Bounds on the lowest ²T₂ and ⁴T₁ levels of HeH₄³⁺ (centred tetrahedron, R = 1 bohr)

Three electrons move in the continuum around fixed nuclei: H(1), H(2), H(3) and H(4) form a regular tetrahedron, at a distance R from He at its centre, where R = 1. In atomic units Ĥ = h₁ + h₂ + h₃ + 1/r₁₂ + 1/r₁₃ + 1/r₂₃, with h = −∇²/2 − 2/r_He − 1/r_H(1) − 1/r_H(2) − 1/r_H(3) − 1/r_H(4). Energies omit the nuclear repulsion, 4·2/1 + 6·1/1.633 ≈ 11.674. The point group is Td, with He at (0, 0, 0) and H(1) at (0.58, 0.58, 0.58) and the others placed by symmetry. In each of the sectors ²T₂ (transforming like z) and ⁴T₁ (transforming like z(x² − y²)), the levels are E₀ ≤ E₁ ≤ …, with each multiplet counted once. Enclose E₀.

Bounds are rounded outwards (lower ones and ρ down, upper ones up). Percentage gaps come from the printed numbers.

The simplest bound unites the centres. With the hydrogen-like g_A = −∇²/2 − 6/r_A, h = (1/3)g_He + (1/6)g_H(1) + (1/6)g_H(2) + (1/6)g_H(3) + (1/6)g_H(4), so dropping the repulsion and filling each g's shells gives at least −40.5 for doublets (1s² 2s) and −27 for quartets (1s 2s 2p). The states of h below −0.83 are counted by the eigenvalues above 1 of its Birman–Schwinger kernel. Expanding that in 1925 Sturmians, with a bound on the rest, shows that eigenvalue number 31 is at most 0.943, so there are only 30: 5×a₁ + 6×t₂ + 2×e + t₁. Gaussian orbitals |i⟩ approximate those, and 2×t₂ + 3×a₁ + e more allow for correlation. Bounds on their residuals prove h ≥ Σ eᵢ|i⟩⟨i| − 0.83(1 − P), where P projects on all 41. These are the main ones used below, with their radius about the centre of charge, their mean inverse distance from each kind of centre (which shows where they sit) and their e:

orbital | √⟨r²⟩ | ⟨1/r_He⟩ | ⟨1/r_H(1)⟩ | e
1a₁ | 0.740 | 2.18 | 0.99 | −5.884
1t₂ | 1.30 | 0.97 | 0.88 | −3.387
2a₁ | 1.73 | 1.08 | 0.68 | −2.687
2t₂ | 1.96 | 0.62 | 0.62 | −1.965
1e | 2.1 | 0.58 | 0.56 | −1.853
3t₂ | 2.8 | 0.50 | 0.45 | −1.624
4t₂ | 3.4 | 0.37 | 0.37 | −1.131
1t₁ | 3.2 | 0.37 | 0.37 | −1.123

Without repulsion a configuration has its bare energy, the sum of its e. Bazley's projection restores part of the repulsion: by Cauchy–Schwarz, 1/r₁₂ is at least the operator that is (Q r₁₂ Q)⁻¹ on a set Q of orbital pairs and 0 elsewhere. One use of it is to split Ĥ into pairs, as half the sum of hᵢ + hⱼ + 2/rᵢⱼ. Each term is then above −7.852 (³T₂) as a triplet and −9.434 (¹A₁) as a singlet. That gives (3/4)(−7.852 − 9.434) ≥ −12.965 for doublets, which have on average 3/2 pairs of each kind, and (3/2)(−7.852) ≥ −11.778 for quartets, whose three pairs are all triplets. With the three projected repulsions kept together, a state with an electron outside P is only known to lie above the other two electrons' bound plus that electron's −0.83. That is a ceiling on the bounds, at −10.533 − 0.83 = −11.363 for doublets and −8.538 − 0.83 = −9.368 for quartets. With all pairs in Q, the sectors with the lowest bounds are:

sector | lowest configuration | bare | configurations | E₀ ≥
²T₂ | (1a₁)² 1t₂ | −5.884 − 5.884 − 3.387 = −15.155 | 3145 | −12.436
²A₁ | (1a₁)² 2a₁ | −5.884 − 5.884 − 2.687 = −14.455 | 1251 | −11.980
²E | (1a₁)² 1e | −5.884 − 5.884 − 1.853 = −13.621 | 1914 | −11.421
²T₁ | (1a₁)² 1t₁ | −5.884 − 5.884 − 1.123 = −12.891 | 2585 | ceiling
⁴T₁ | 1a₁ (1t₂)² | −5.884 − 3.387 − 3.387 = −12.658 | 1277 | −10.613
⁴T₂ | 1a₁ 1t₂ 2a₁ | −5.884 − 3.387 − 2.687 = −11.958 | 1408 | −10.123
⁴A₁ | 1a₁ 1t₂ 2t₂ | −5.884 − 3.387 − 1.965 = −11.236 | 506 | −9.565
⁴E | 1a₁ 1t₂ 2t₂ | −5.884 − 3.387 − 1.965 = −11.236 | 861 | −9.497
⁴A₂ | 1a₁ 1t₂ 1t₁ | −5.884 − 3.387 − 1.123 = −10.394 | 377 | ceiling

The next bare energies in ²T₂ are (1a₁)² 2t₂ at −13.733, (1a₁)² 3t₂ at −13.392 and (1a₁)² 4t₂ at −12.899. The next bare energies in ⁴T₁ are 1a₁ 1t₂ 2t₂ at −11.236, 1a₁ 1t₂ 1e at −11.124 and 1a₁ 1t₂ 3t₂ at −10.895. With Q limited to pairs of the lowest orbitals (43 s in all), the ceiling and the first two levels' bounds are:

orbitals | ²T₂ ceiling | E₀ ≥ | E₁ ≥ | ⁴T₁ ceiling | E₀ ≥ | E₁ ≥
4 | −11.513 | −12.674 | −12.649 | −9.437 | −10.760 | −10.573
5 | −11.466 | −12.621 | −12.602 | −9.422 | −10.737 | −10.558
8 | −11.465 | −12.609 | −12.260 | −9.419 | −10.726 | −10.443
13 | −11.457 | −12.577 | −11.759 | −9.403 | −10.688 | −9.705
18 | −11.446 | −12.566 | −11.705 | −9.400 | −10.683 | −9.694
30 | −11.439 | −12.549 | −11.559 | −9.394 | −10.670 | −9.579
36 | −11.429 | −12.528 | −11.542 | −9.390 | −10.653 | −9.566
41 | −11.363 | −12.436 | −11.474 | −9.368 | −10.613 | −9.542

For a normalized ψ of K symmetrized correlated Gaussians, λ = ⟨Ĥ⟩ is an upper bound and r = (Ĥ − λ)ψ is the residual. If λ < ρ ≤ E₁, then (Ĥ − E₀)(Ĥ − ρ) ≥ 0, which gives Temple's E₀ ≥ λ − ‖r‖²/(ρ − λ). Even with half its kinetic energy, h is certified to stay above −8.3. So with T the electrons' kinetic energy and any s > 0, Ĥ + c ≥ (T + s)/2 for c = 24.9 + s/2. Dividing the product by Ĥ + c discounts the residual's short wavelengths, and gives the weighted bound E₀ ≥ λ − μ(ρ + c)/(ρ − λ) for a certified μ ≥ 2⟨r|(T + s)⁻¹|r⟩. Both norms are rounded up far enough to cover the rounding of λ.

²T₂ has ρ = −11.474, s = 5 and c = 27.4:

K | λ | ‖r‖² | μ | Temple's bound | weighted bound | seconds
1 | −11.925 | 11.1 | 0.599 | −36.6 | −33.078 | 0.2
2 | −12.145 | 9.29 | 0.286 | −26.0 | −18.934 | 0.4
4 | −12.268 | 6.79 | 0.136 | −20.82 | −14.996 | 1
8 | −12.310 | 4.55 | 0.0689 | −17.76 | −13.623 | 2.6
16 | −12.339 | 3.81 | 0.0269 | −16.75 | −12.835 | 9.1
32 | −12.349 | 1.80 | 0.00739 | −14.41 | −12.484 | 29
64 | −12.3524 | 1.08 | 0.00230 | −13.59 | −12.3942 | 110

In the last row ρ − λ = 0.8784, so the weighted bound subtracts 0.00230·15.926/0.8784 ≤ 0.0418.

⁴T₁ has ρ = −9.542, s = 5 and c = 27.4:

K | λ | ‖r‖² | μ | Temple's bound | weighted bound | seconds
1 | −10.249 | 6.97 | 0.432 | −20.11 | −21.161 | 0.2
2 | −10.408 | 6.27 | 0.236 | −17.65 | −15.275 | 0.4
4 | −10.531 | 4.61 | 0.0904 | −15.20 | −12.164 | 1
8 | −10.563 | 2.99 | 0.0403 | −13.50 | −11.268 | 2.7
16 | −10.580 | 1.93 | 0.0125 | −12.44 | −10.796 | 9.4
32 | −10.5852 | 1.15 | 0.00391 | −11.69 | −10.6522 | 31
64 | −10.5867 | 0.603 | 0.00102 | −11.164 | −10.6042 | 120

In the last row ρ − λ = 1.0447, so the weighted bound subtracts 0.00102·17.858/1.0447 ≤ 0.0175.

Here are the lower bounds together. In brackets is each one's gap to the best upper bound, relative to the ionization energy (the ion's ground energy, from a separate trial function, less this level's upper bound: −10.474 + 12.352 = 1.878 for ²T₂) and the mean electron repulsion (1.942 for ⁴T₁).

method | ²T₂ | ⁴T₁
united centres | −40.5 (1499%) | −27 (845%)
bare | −15.155 (149%) | −12.658 (107%)
pairs | −12.965 (33%) | −11.778 (61%)
Bazley, 41 orbitals | −12.436 (4.5%) | −10.613 (1.4%)
Temple | −13.59 (66%) | −11.164 (30%)
weighted | −12.3942 (2.2%) | −10.6042 (0.90%)
E₀ ∈ | [−12.3942, −12.3524] | [−10.6042, −10.5867]

⁴T₁ − ²T₂ is in [1.7482, 1.8075], and the first row whose bound on ⁴T₁ proves that order is "pairs". Adding at least 11.674 for the centres puts ²T₂ above −0.721, at least 2.626 above separated ground-state He + H + H⁺ + H⁺ + H⁺ (at most −(2 − 5/16)² − 1/2 ≤ −3.347, by a screened 1s² trial function). Adding at least 11.674 for the centres puts ⁴T₁ above 1.069, at least 4.069 above separated ground-state He⁺ + H + H + H⁺ + H⁺ (−2 − 1/2 − 1/2 = −3). The lowest doublet is ²T₂, as the same methods give ²A₁ ≥ −11.980, ²E ≥ −11.421 and at least −11.363 in every other sector. The lowest quartet is ⁴T₁, as the same methods give ⁴T₂ ≥ −10.123, ⁴A₁ ≥ −9.565, ⁴E ≥ −9.497 and at least −9.368 in every other sector. The last trial functions have these means, which are not bounds (Σ runs over the electrons or their pairs, and equivalent centres are averaged):

state | kinetic energy | r₁₂ | Σ1/rᵢⱼ | Σ1/r_He | Σ1/r_H(1)
²T₂ | 5.386 | 1.52 | 2.540 | 4.676 | 2.732
⁴T₁ | 5.485 | 1.80 | 1.942 | 3.767 | 2.620